The magnetization curve of a spin-(½, 1, ½, ½) Heisenberg strip with four sites, one square and one pendant spin per cell

Each cell n ∈ ℤ has spins aₙ, bₙ, cₙ and dₙ of lengths ½, 1, ½ and ½ (ħ = 1), and

H = H₀ − h Sᶻ_total, with H₀ = Σₙ [aₙ·bₙ + aₙ·cₙ + aₙ·dₙ + cₙ·aₙ₊₁ + dₙ·aₙ₊₁].

Bound M, the ground state's Sᶻ per cell, for h ≥ 0.

Bounds on energies, M and h are rounded outwards (lower ones down, upper ones up). Widths come from the printed bounds.

Let e(h) be the ground-state energy per cell. At h = 2.7, the translates of

K = a₂·b₂ + a₂·c₂ + a₂·d₂ + 0.2 c₁·a₂ + 0.8 c₂·a₃ + 0.2 d₁·a₂ + 0.8 d₂·a₃ − 1.8 aᶻ₂ − 0.9 aᶻ₃ − 2.7 bᶻ₂ − 0.1 cᶻ₁ − 2.6 cᶻ₂ − 0.1 dᶻ₁ − 2.6 dᶻ₂

add up to H. The lowest sectors of K begin at −5.648 for total Sᶻ = 0 (50 states), −5.870 for 1 (41), −6.036 for 2 (22) and −6.0701 for 3 (7). So e(2.7) ≥ −6.071.

Below, L ≤ e comes in the same way from clusters of up to nine spins, with the best added operator that cancels between translates. These are separate certificates, which are not printed, and L(2.7) = −6.0235 improves on the bound from K. A matrix-product state with ⟨H₀⟩ ≤ ε and magnetization m (both rounded safely) gives e ≤ U = ε − hm, rounded up. Reversing all spins shows that M ≥ 0 for h > 0. A ground state at h is a trial state at h′, so (h′ − h)M ≤ U(h) − L(h′), and the best h′ on each side gives the last column. A cluster certificate proves M = 2.5 for h > 3.851.

h | ε | m | U | L | proved M
0 | −1.9711 | 1.5 | −1.9711 | −1.983 | within ±1.51
0.3 | −1.9711 | 1.5 | −2.4211 | −2.4257 | 1.460 to 1.501
0.6 | −1.9711 | 1.5 | −2.8711 | −2.8743 | 1.484 to 1.502
0.9 | −1.9711 | 1.5 | −3.3211 | −3.3236 | 1.4923 to 1.5014
1.2 | −1.9711 | 1.5 | −3.7711 | −3.7732 | 1.4948 to 1.5016
1.5 | −1.9711 | 1.5 | −4.2211 | −4.223 | 1.4964 to 1.5020
1.8 | −1.9711 | 1.5 | −4.6711 | −4.6729 | 1.4973 to 1.5027
2.1 | −1.9711 | 1.5 | −5.1211 | −5.123 | 1.4979 to 1.5040
2.4 | −1.9711 | 1.5 | −5.5711 | −5.5732 | 1.4983 to 1.5080
2.7 | −1.9711 | 1.5 | −6.0211 | −6.0235 | 1.498 to 1.517
3 | −1.9711 | 1.5 | −6.4711 | −6.476 | 1.49 to 1.79
3.3 | −0.8674 | 1.8522 | −6.9796 | −7.007 | 1.67 to 2.04
3.6 | −0.0683 | 2.0837 | −7.5696 | −7.591 | 1.87 to 2.27
3.9 | 1.5 | 2.5 | −8.25 | −8.25 | 2.5

The trial energy −1.9711 − 1.5h exceeds L(0.3) by at most 0.0046 and L(2.7) by at most 0.0024, so 1.5 − 0.0046/(h − 0.3) ≤ M ≤ 1.5 + 0.0024/(2.7 − h) in between. For 0.75 ≤ h ≤ 2.25, this keeps M within 1.489 to 1.506, where 3/2 is 3/5 of saturation. The trial state at h = 0 has, averaged over n, ⟨aᶻₙ⟩ = −0.363, ⟨bᶻₙ⟩ = 0.948, ⟨cᶻₙ⟩ = 0.458, ⟨dᶻₙ⟩ = 0.458, ⟨aₙ·bₙ⟩ = −0.689, ⟨aₙ·cₙ⟩ = −0.321, ⟨aₙ·dₙ⟩ = −0.321, ⟨cₙ·aₙ₊₁⟩ = −0.321 and ⟨dₙ·aₙ₊₁⟩ = −0.321.

At h = 1.5, the rows 0.6 and 2.7 give (−2.8743 + 4.2211)/0.9 ≤ M ≤ (−4.2211 + 6.0235)/1.2. That interval depends on the cluster (a run of sites in the order a₁, b₁, c₁, d₁, a₂, …) as follows. The row c₁…a₃ beats the −6.071 of K on the same cluster, because K has only simple weights and no other added operator.

best of up to three clusters of each length, by the sum of both L | L(0.6) | L(2.7) | M(1.5) | width, as a part of saturation | time
a₁…a₂ | −3.181 | −6.06 | 1.15 to 1.54 | 16% | 0.06 s
d₁…a₃ | −3.074 | −6.05 | 1.27 to 1.53 | 10% | 0.1 s
c₁…a₃ | −2.889 | −6.038 | 1.480 to 1.515 | 1.4% | 0.2 s
a₁…d₂ | −2.886 | −6.036 | 1.483 to 1.513 | 1.2% | 1 s
first table (up to 9 spins) | −2.8743 | −6.0235 | 1.4964 to 1.5020 | 0.22% | 7 s

The rounded table can't prove an exactly flat plateau, but it limits how wide one can be. A state of magnetization M has ⟨H₀⟩ ≥ L + hM for every row of the first table. To be a ground state it must lie at or below every trial energy, which is possible only between the fields listed here for chosen values of M.

M | ⟨H₀⟩ ≥ | lowest h | highest h
1/2 | −1.983 | 0 | (−1.9711 + 1.983)/(1.5 − 0.5) ≤ 0.02
3/2 | −1.9729 | 0 | (−0.8674 + 1.9729)/(1.8522 − 1.5) ≤ 3.14